Error bounds on the electric field gradient at O in HOB

HOB is linear, in the order H–O–B along z. It has O–H = 0.96 Å and O–B = 1.28 Å. Ĥ is the Coulomb Hamiltonian of 10 electrons (4 more are frozen) in 9 orbitals: 3σ² 4σ² 1π⁴ 5σ² of Hartree–Fock (RHF) in cc-pVDZ, and the 4 virtual combinations closest to the STO-3G space. Its rounded integrals define a finite-basis problem, not the continuum one. Energies are in mEh, with totals counted from E(RHF) = −100.100 Eh. The Fock levels are 3σ −1424 (72% on O), 4σ −877 (64% on O), 1π −595 (88% on O), 5σ −353 (97% on B), 2π 276 (88% on B), 6σ 420 (55% on H) and 7σ 879 (57% on B). Percentages are uncertified weights of orbitals on atoms and, below, of vectors in excitations i → a of the RHF determinant (only the largest are listed).

ψ is the lowest of 1436 ¹A₁ states (in C₂v), and A is the electric field gradient at O, Σq(3z² − r²)/r⁵ over all other charges q, about that nucleus (in a.u.). Operators are projected on these states. Enclose ⟨A⟩ in ψ from the means E, a and standard deviations σ, Δ of Ĥ, A in trial states φ: the normalized Møller–Plesset wavefunctions through a given order. A sharp floor under the second level may be used. Bounds are rounded outwards. Widths are taken from the printed bounds; other table entries, intermediate steps and diagnostics use unrounded values.

As an exception, ratios quoted in the text come from the printed numbers. Bounds on sin θ are rounded up, and the worst-case cos θ down.

The one-electron matrix of A has the rounded eigenvalues −6.22, −0.22, −0.2, −0.06 (×2), −0.03, 0.09, 1.91 (×2), and the nuclei and frozen electrons add 0.76. Filling the unrounded ones from either end with 5 pairs gives A₋ = −12.8 ≤ A ≤ A₊ = 8.4. Shell by shell, RHF gives 0.757 (nuclei and frozen electrons) − 2×0.108 (3σ) − 2×2.407 (4σ) + 4×1.479 (1π) − 2×0.130 (5σ) ≈ 1.38. The determinant's Δ² = 2×2.64² (4σ → 7σ) + 4×0.809² (1π → 2π) + 2×1.10² (4σ → 6σ) + 2×0.545² (5σ → 7σ) + … ≈ 4.44², and its σ² = 401² is 18% 4σ 1π → 2π 7σ, 14% 1π² → 2π² and 10% 3σ 4σ → 6σ 7σ. The second ¹A₁ level (71% 5σ → 6σ), rounded down, is β = 337. A verified Cholesky factorization of Ĥ − β plus a rank-one term proves that only ψ lies below it (this step needs the whole matrix, and is not timed below).

Write ψ = φ cos θ + χ sin θ, with χ ⊥ φ. Any admixture of levels above β adds to the spread of φ's energy, so (Temple, Eckart) tan θ ≤ σ/(β − E), which for order 1 is 172.5/(337 + 71.3): at worst, sin θ = 0.3892 and cos θ = 0.9211. If B ⪰ 0 has mean b in φ, Cauchy–Schwarz gives ⟨B⟩ ≥ ⟨ψ|B|φ⟩²/b ≥ (b cos θ − Δ sin θ)²/b for a positive bracket (Weinhold). Here a = 1.35 and Δ = 4.405. For B = A + 12.8 the bracket is 14.15×0.9211 − 4.405×0.3892 = 11.32, so ⟨A⟩ ≥ −12.8 + 11.32²/14.15 ≈ −3.8. For B = 8.4 − A the bracket is 7.05×0.9211 − 4.405×0.3892 = 4.78, so ⟨A⟩ ≤ 8.4 − 4.78²/7.05 ≈ 5.2.

The same steps for each trial state, with the milliseconds taken to find it, give:
φ | dimension | ms | E | σ | a | Δ | sin θ ≤ | lower | upper
RHF | 1 | <0.1 | 0.0 | 401 | 1.38 | 4.44 | 0.766 | −10.5 | 8.3
order 1 | 78 | 3 | −71.3 | 173 | 1.35 | 4.40 | 0.390 | −3.8 | 5.2
order 2 | 751 | 6 | −80.7 | 118 | 1.22 | 4.39 | 0.273 | −2.1 | 3.9
order 3 | 1380 | 8 | −82.7 | 100 | 1.20 | 4.39 | 0.232 | −1.5 | 3.5
order 4 | 1436 | 10 | −83.4 | 90.6 | 1.16 | 4.38 | 0.211 | −1.3 | 3.2
order 6 | 1436 | 15 | −83.9 | 76.3 | 1.16 | 4.38 | 0.179 | −0.8 | 2.9
order 8 | 1436 | 19 | −84.1 | 63.8 | 1.16 | 4.38 | 0.150 | −0.5 | 2.6

Every interval contains the RHF value, 1.38, so the direction of the correlation shift is not decided. The sign of ⟨A⟩ is left open. The width at order 8 is 14 times 0.218, the distance from RHF's 1.383 to the uncertified true 1.165.

Diagonalization (uncertified) gives E₀ = −84.66 and ⟨A⟩ = 1.165, and locates the slack. For some of the trial states, the table compares the bound on sin θ that an exact E₀ would allow with the true value, and then shows what the error χ is made of and how much it changes ⟨A⟩:
φ | E − E₀ | Eckart's √((E − E₀)/(β − E₀)) | true sin θ | χ | unsigned cosine of χ and (A − a)φ | linear term, sin 2θ ⟨χ, Aφ⟩ | ⟨A⟩ − a
order 1 | 13 | 0.18 | 0.11 | 46% doubles | 0.18 | −0.19 | −0.19
order 2 | 4.0 | 0.098 | 0.054 | 57% doubles | 0.11 | −0.052 | −0.053
order 3 | 1.9 | 0.068 | 0.031 | 33% singles | 0.13 | −0.035 | −0.035
order 4 | 1.3 | 0.056 | 0.019 | 38% doubles | 0.020 | 0.0033 | 0.0026
order 6 | 0.80 | 0.044 | 0.012 | 29% triples | 0.066 | 0.0070 | 0.0067

At order 2, the bound on sin θ is 5.1 times the truth: it allows for an error only 422 above E₀, while the root-mean-square excitation is 2190. For order 2, (A − a)φ is 96% singles and χ mainly doubles, and taking the two as parallel overstates the linear term 9.1-fold.

With order 8's sin θ ≤ 0.150, other observables are bounded too:
observable | range | RHF | a | Δ | lower | upper
quadrupole moment Θ_zz, ½Σq(3z² − r²) over all charges q, about the centre of nuclear charge (in ea₀²) | [−25.8, 13.9] | −0.7 | −0.5 | 5.51 | −2.7 | 1.5
dipole moment μ_z, Σqz over all charges q, about the centre of nuclear charge (in D) | [−40.9, 24.8] | −3.9 | −4.1 | 5.32 | −6.5 | −1.8

Varying O–B, with new orbitals, order 8 gives:
O–B | β − E | σ | sin θ ≤ | range | a | Δ | lower | upper
1.10 Å | 407 | 8.69 | 0.0214 | [−13.4, 9.4] | 0.98 | 4.72 | 0.77 | 1.19
1.28 Å | 421 | 63.8 | 0.150 | [−12.8, 8.4] | 1.2 | 4.38 | −0.5 | 2.6
1.50 Å | 294 | 531 | 0.875 | [−11.9, 7.7] | 1.4 | 4.00 | −11.3 | A₊
1.70 Å | −649 | 2530 | no bound | – | – | – | – | –
2.00 Å | −6592 | 3400 | no bound | – | – | – | – | –